Casimir bounds for spins 2 on a triangular cupola

All 9 sites have spin s = 2. H = Σ J Sᵢ·Sⱼ over 15 bonds:
J = 1 on 1–2, 1–6, 1–7, 2–3, 2–7, 3–4, 3–8, 4–5, 4–8, 5–6, 5–9, 6–9, 7–8, 7–9, 8–9
Bound E₀, the lowest of its 1,953,125 energies, by splitting H into solvable pieces.

Bounds are rounded outwards (lower ones down, upper ones up). Gaps, the slack and its shares come from the printed numbers.

If H is a sum of pieces, E₀ is at least the sum of their lowest eigenvalues. S(A) sums the spins on the sites A, so S(A)² = Σ s(s+1) + 2Σ Sᵢ·Sⱼ. Two such spins of sizes a and b, coupled to c (written a ⊗ b → c), have S(A)·S(B) = [c(c+1) − a(a+1) − b(b+1)]/2. Images are under the 6 symmetries generated by (1 2)(3 6)(4 5)(8 9) and (1 3 5)(2 4 6)(7 8 9).

Minimizing each bond, E₀ ≥ −15×2×(2 + 1) = −90. That would need S₇·S(1,2,8,9) = −4×6 = −24, below its minimum −18.

A star is a site with some of its neighbours. A linear program shares the couplings among stars:
  0.5 S₇·S(1,2,8,9) ≥ −0.5×2×(8 + 1) = −9; likewise S₈·S(3,4,7,9) and S₉·S(5,6,7,8)
  0.5 S₁·S(2,6,7) ≥ −0.5×2×(6 + 1) = −7; likewise S₂·S(1,3,7), S₃·S(2,4,8), S₄·S(3,5,8), S₅·S(4,6,9) and S₆·S(1,5,9)
Pairs in several pieces get their full J: 2×0.5 = 1 on 1–2, 1–6, 1–7, 7–8 (and pairs equivalent by symmetry). So E₀ ≥ −3×9 − 6×7 = −69. No weights do better: ⟨Sᵢ·Sⱼ⟩ = −5 on 1–2, 1–7, 2–7, 3–4, 3–8, 4–8, 5–6, 5–9, 6–9; −4 on 1–6, 2–3, 4–5, 7–8, 7–9, 8–9 obeys all such inequalities at this energy. But it makes S(1,2,7)² = 18 + 2×(−3×5) = −12, below its minimum 0.

Adding triangles:
  0.5 S(1,2,7)² ≥ 0; likewise S(3,4,8)² and S(5,6,9)²
  0.5 S(7,8,9)² ≥ 0
  S₁·S₆ ≥ −2×(2 + 1) = −6; likewise S₂·S₃ and S₄·S₅
Subtract the squares' s(s+1) terms, 6×6 = 36. So E₀ ≥ −3×6 − 36 = −54. Bicliques such as S(1,9)·S(6,7) gain nothing.

S(A)², S(B)² and S(A)·S(B) commute, so mixed pieces are solvable too, bonded or not:
  (5/12) S₇·S(1,2,8,9) + (1/12) S(1,2,8,9)² is least at 2 ⊗ 5 → 3: (5/12)×(−12) + (1/12)×30 = −5/2 [3 images]
  −(1/8) S₇·S(3,4,5,6) + (1/24) S(3,4,5,6)² is least at 2 ⊗ 3 → 5: −(1/8)×6 + (1/24)×12 = −1/4 [3 images]
  (1/3) S₁·S(2,6,7) + (1/15) S(2,6,7)² is least at 2 ⊗ 5 → 3: (1/3)×(−12) + (1/15)×30 = −2 [6 images]
  −(1/48) S(1,2)·S(4,5) + (1/24) S(4,5)² is least at 4 ⊗ 1 → 5: −(1/48)×4 + (1/24)×2 = 0 [3 images]
  −(1/48) S(1,6)·S(3,8) + (1/24) S(1,6)² is least at 1 ⊗ 4 → 5: −(1/48)×4 + (1/24)×2 = 0 [6 images]
  −(7/40) S₁·S(5,9) + (7/120) S(5,9)² is least at 2 ⊗ 3 → 5: −(7/40)×6 + (7/120)×12 = −7/20 [6 images]
Pairs in several pieces get their full J: 2×1/3 + 1/6 + 2×1/12 = 1 on 1–2; 2/15 + 1/12 − 2×1/48 − 7/40 = 0 on 1–3; 1/12 − 4×1/48 = 0 on 1–4; 2×1/3 + 4×1/12 = 1 on 1–6; 5/12 + 1/3 + 2/15 + 7/60 = 1 on 1–7; 1/6 − 2×1/48 − 1/8 = 0 on 1–8; 1/6 + 2/15 − 1/8 − 7/40 = 0 on 1–9; 2×5/12 + 1/6 = 1 on 7–8 (and pairs equivalent by symmetry). Subtract the squares' s(s+1) terms, (83/20)×6 = 249/10. So E₀ ≥ −3×5/2 − 3×1/4 − 6×2 − 6×7/20 − 249/10 = −189/4.

Any state's mean energy bounds E₀ from above. A collinear state with 2, 4, 6, 7 down frustrates 2–7, 3–8, 5–9, 8–9 and gives −11×4 + 4×4 = −28. In a coupled state Sᵢ acts as gᵢS(A) (projection theorem), with g = 1 at first. Joining A to B adds the energy K times the product S(A)·S(B), where K = Σ J gᵢgⱼ over the bonds between them:
  Align S(1,9) to 4: g = 1/2.
  Align S(2,8) to 4: g = 1/2.
  S(2,8) with S₃, 4 ⊗ 2 → 2: product (6 − 20 − 6)/2 = −10, K = 2×1×(1/2) = 1, energy −10; g scales by (20 − 10)/6 = 5/3 and −2/3.
  S(2,3,8) with S₇, 2 ⊗ 2 → 2: product (6 − 6 − 6)/2 = −3, K = 2×1×(5/6) = 5/3, energy −5; g scales by 1/2 and 1/2.
  S(1,9) with S(2,3,7,8), 4 ⊗ 2 → 2: product (6 − 20 − 6)/2 = −10, K = 2×1×(5/12)×(1/2) + 2×1×(1/2)×(1/2) = 11/12, energy −55/6; g scales by (20 − 10)/6 = 5/3 and −2/3.
  S(1,2,3,7,8,9) with S₆, 2 ⊗ 2 → 1: product (2 − 6 − 6)/2 = −5, K = 2×1×(5/6) = 5/3, energy −25/3; g scales by 1/2 and 1/2.
  S(1,2,3,6,7,8,9) with S₄, 1 ⊗ 2 → 3: product (12 − 2 − 6)/2 = 2, K = 1×(1/9) + 1×(−5/36) = −1/36, energy −1/18; g scales by (2 + 2)/12 = 1/3 and 2/3.
  S(1,2,3,4,6,7,8,9) with S₅, 3 ⊗ 2 → 1: product (2 − 12 − 6)/2 = −8, K = 1×(2/3) + 1×(1/6) + 1×(5/36) = 35/36, energy −70/9.
So E₀ ≤ −10 − 5 − 55/6 − 25/3 − 1/18 − 70/9 = −121/3, with S = 1.

method | certified E₀ | relative gap to −44.150
15 bonds | ≥ −90.000 | 104%
+ 57 stars | ≥ −69.000 | 56%
+ 4 triangles | ≥ −54.000 | 22%
+ 3 bicliques | ≥ −54.000 | 22%
27 pieces as above | ≥ −47.250 | 7.0%
SDP, ⟨O†O⟩ ≥ 0 for O linear in the spins (8 moments, <0.1 s) | ≥ −54.001 | 22%
SDP, O quadratic (132 moments, 0.1 s) | ≥ −45.682 | 3.5%
collinear | ≤ −28.000 | 37%
coupled | ≤ −40.333 | 8.6%
matrix-product state (80 multiplets kept, S = 0, 1 s) | ≤ −44.150 | 0

Uncertified ⟨Sᵢ·Sⱼ⟩, averaged over images, in the matrix-product state (coupled state in brackets): −2.31 (−1.06) on 1–2, −4.94 (−4.83) on 1–6, −2.49 (−2.59) on 1–7, −2.49 (−2.36) on 7–8. The last split's slack, −44.15 + 47.25 = 3.1, divides among its pieces by how far their means in that state (from unrounded correlations) exceed their minima:
piece | mean | minimum | share with images
(1/3) S₁·S(2,6,7) + (1/15) S(2,6,7)² | −1.882 | −2 | 23%
−0.175 S₁·S(5,9) + (7/120) S(5,9)² | −0.242 | −0.35 | 21%
(5/12) S₇·S(1,2,8,9) + (1/12) S(1,2,8,9)² | −2.29 | −2.5 | 20%
−(1/48) S(1,6)·S(3,8) + (1/24) S(1,6)² | 0.088 | 0 | 17%
−0.125 S₇·S(3,4,5,6) + (1/24) S(3,4,5,6)² | −0.145 | −0.25 | 10%
−(1/48) S(1,2)·S(4,5) + (1/24) S(4,5)² | 0.088 | 0 | 9%